Consistent marginals for the spin-(3/2, ½) compass two-leg ladder with single-ion anisotropy

Each cell n ∈ ℤ has spins aₙ and bₙ of lengths 3/2 and ½ (ħ = 1), and

H = Σₙ [aˣₙaˣₙ₊₁ + bˣₙbˣₙ₊₁ + 0.75 aᶻₙbᶻₙ + 0.5 (aᶻₙ)²].

Bound the ground-state energy per cell, e, by requiring a cluster's density matrix to look translation invariant.

Gaps and percentages come from the printed, rounded numbers.

On the consecutive sites a₁, b₁, a₂, b₂, a₃ (written a₁…a₃), sharing each term equally among its copies gives

K = (1/2) (aˣ₁aˣ₂ + aˣ₂aˣ₃) + bˣ₁bˣ₂ + (3/8) (aᶻ₁bᶻ₁ + aᶻ₂bᶻ₂) + (1/6) [(aᶻ₁)² + (aᶻ₂)² + (aᶻ₃)²],

whose translates add up to H. The sectors of K begin at −2.1828422 for even parity of the number of steps down from all spins up and −2.1828422 for odd. So e ≥ −2.182843 (bounds are verified and rounded outwards). Averaged over translations, the true state has the same reduced density matrix (marginal) on a₁b₁a₂ and a₂b₂a₃, and minimizing ⟨K⟩ under that condition raises the bound to −2.173992. To see what matters, each row below requires one more operator to have the same mean on all its copies in the cluster. Each was picked for its gain and simplicity, from up to 13 tried at that step.

operator | copies' means in the previous optimal density matrix | e ≥ | part of the full gain so far
(aᶻₙ)² | 0.637, 0.684, 0.609 | −2.180171 | 30%
aˣₙaˣₙ₊₁ | −2.202, −2.221 | −2.174157 | 98%

The multipliers of these conditions add terms that cancel between translates. Rounded, they give the certificate

K′ = 0.99 aˣ₁aˣ₂ + 0.01 aˣ₂aˣ₃ + bˣ₁bˣ₂ + 0.375 aᶻ₁bᶻ₁ + 0.375 aᶻ₂bᶻ₂ + 0.25 (aᶻ₁)² + 0.25 (aᶻ₂)².

The sectors of K′ begin at −2.174284 for even parity and −2.174284 for odd. So e ≥ −2.174284. The last row's −2.174157 uses the multipliers before rounding, and the full −2.173992 uses all the conditions, in separate certificates.

Matrix-product states of bond dimension χ give e ≤ −2.173936 (χ = 2) and −2.173969 (χ = 4 to 32). The best product state found has −2.153797, so the correlation energy is about 0.020172. The table's three lower bounds impose no condition, equal means for the terms of H, and equal marginals. The gap from the third to −2.173969 is given relative to the correlation energy.

best cluster tried of each length | states | no condition | terms of H | marginals | gap | time
a₁…b₂ | 64 | −2.1751 | −2.1751 | −2.1751 | 5.6% | 0.4 s
a₁…a₃ | 256 | −2.182843 | −2.174157 | −2.173992 | 0.11% | 0.5 s
a₁…b₃ | 512 | −2.1779 | −2.174017 | −2.173992 | 0.11% | 3 s

Hence −2.173992 ≤ e ≤ −2.173969. The lower bound comes from the marginals on a₁…b₃, by a separate certificate that is not printed.

uncertified mean | optimum on 5 spins | on 6 | trial state
aˣₙaˣₙ₊₁ | −2.213 | −2.213 | −2.213
bˣₙbˣₙ₊₁ | −0.245 | −0.245 | −0.246
aᶻₙbᶻₙ | −0.054 | −0.054 | −0.054
(aᶻₙ)² | 0.649 | 0.649 | 0.649

The optimum has entropy 2.00 bits on a₁…a₃ but 2.04 on a₁b₁a₂, a drop that no translation-invariant state can have. On a₁…b₃ the drop is 1.0 bits.

With coefficient g on O = (aᶻₙ)², equal marginals within a₁…a₃ and freshly optimized trial states with χ ≤ 16 give:

g | e ≥ | e ≤ | product state | gap | ⟨O⟩ at the optimum | in the trial state
0.25 | −2.342975 | −2.342970 | −2.319997 | 0.022% | 0.704 | 0.704
0.5 | −2.173992 | −2.173969 | −2.153797 | 0.11% | 0.649 | 0.649
0.75 | −2.017783 | −2.017724 | −1.999763 | 0.33% | 0.601 | 0.602
1 | −1.87282 | −1.87270 | −1.85644 | 0.74% | 0.559 | 0.559
1.5 | −1.61127 | −1.61102 | −1.59684 | 1.8% | 0.490 | 0.490